The Neumann gap of a polyomino of 16 squares

· · · A B · · ·
· · · · C · D E
· · F · G H I ·
J K L M N · · ·
· O · P · · · ·

With ∂ψ/∂n = 0 on the boundary of these 16 unit squares, the continuum −∇² has λ₁ = 0. Bound λ₂. Where is its eigenfunction steepest?

Bounds are rounded outwards (lower ones down, upper ones up). Widths come from the printed bounds.

Let m be the mean of ψ on a square. Over adjacent pairs, Σ(m − m′)² ≤ ∫|∇ψ|², and the variance within the squares is at most ∫|∇ψ|²/π². Adding the variances between and within them gives 1/λ₂ ≤ 1/a + 1/π², where a is the gap of the squares' graph Laplacian.

The graph is a tree. Join every pair of squares by its path. By Cauchy–Schwarz, 16/a is at most the largest total length of the paths through one link.

link | smaller side | sizes | each side's summed distances to it | total length
GN | ABCDEGHI | 8, 8 | 16, 19 | 8×8 + 8×16 + 8×19 = 344
MN | FJKLMOP | 7, 9 | 12, 24 | 7×9 + 9×12 + 7×24 = 339
LM | FJKLO | 5, 11 | 6, 34 | 5×11 + 11×6 + 5×34 = 291
GH | DEHI | 4, 12 | 6, 33 | 4×12 + 12×6 + 4×33 = 252
HI | DEI | 3, 13 | 3, 45 | 3×13 + 13×3 + 3×45 = 213
KL | JKO | 3, 13 | 2, 46 | 3×13 + 13×2 + 3×46 = 203
CG | ABC | 3, 13 | 3, 37 | 3×13 + 13×3 + 3×37 = 189
DI | DE | 2, 14 | 1, 58 | 2×14 + 14×1 + 2×58 = 158
BC | AB | 2, 14 | 1, 50 | 2×14 + 14×1 + 2×50 = 142
DE | E | 1, 15 | 0, 72 | 15 + 72 = 87
AB | A | 1, 15 | 0, 64 | 15 + 64 = 79
JK | J | 1, 15 | 0, 60 | 15 + 60 = 75
KO | O | 1, 15 | 0, 60 | 15 + 60 = 75
FL | F | 1, 15 | 0, 50 | 15 + 50 = 65
MP | P | 1, 15 | 0, 44 | 15 + 44 = 59

So a ≥ 2/43 and λ₂ ≥ 0.0462. The Laplacian has the diagonal (1, 2, 2, 2, 1, 1, 3, 2, 2, 1, 3, 3, 3, 2, 1, 1). With 0.0717 taken off it, the pivots are 0.928, 0.851, 0.753, 1.93, 0.410, 0.928, 1.60, 1.30, −0.014, 0.928, 1.85, 1.31, 2.17, 17.2, 0.085, 0.0041. Only I's is negative, so a > 0.0717 and λ₂ ≥ 0.0711. From above, try a bilinear ψ with these corner values:

  ·   ·   · −15 −15 −14   ·   ·   ·
  ·   ·   · −15 −14 −13 −17 −18 −18
  ·   ·  15  16  −9 −10 −15 −17 −18
 23  22  17  13   0  −6 −14 −16   ·
 23  22  19  10   5   0   ·   ·   ·
  ·  21  22   7   8   ·   ·   ·   ·

Summed from A to P, ∫|∇ψ|² = (4 + 12 + 100 + 28 + 4 + 40 + 352 + 300 + 30 + 6 + 106 + 280 + 556 + 364 + 28 + 60)/6 = 1135/3, ∫ψ² = (7834 + 7062 + 4810 + 10114 + 11344 + 8386 + 1576 + 4704 + 8664 + 18228 + 14452 + 7966 + 2026 + 184 + 15886 + 2046)/36 = 62641/18 and ∫ψ = 0. Without its mean, ψ gives λ₂ ≤ 0.109. On triangles of diameter h, Crouzeix–Raviart elements with Liu's correction, and conforming linear ones, give these lower and upper bounds:

h | edges | lower | upper | width/upper | time
1 | 113 | 0.080 | 0.113 | 29% | 10 ms
1/2 | 418 | 0.088 | 0.102 | 14% | 20 ms
1/4 | 1604 | 0.0925 | 0.0977 | 5.3% | 40 ms
1/8 | 6280 | 0.0940 | 0.0961 | 2.2% | 0.2 s (also bounding λ₃ to λ₆)

As the last mesh also gives λ₃ ≥ 0.202, the level is simple. An accurate trial state spends these percentages of its kinetic energy in each square, uncertified:

 ·  ·  · <1  1  ·  ·  ·
 ·  ·  ·  ·  3  ·  2 <1
 ·  ·  2  · 17 11  3  ·
<1  4 13 23 18  ·  ·  ·
 ·  1  ·  2  ·  ·  ·  ·

G, M and N take 58% of it, on 19% of the area.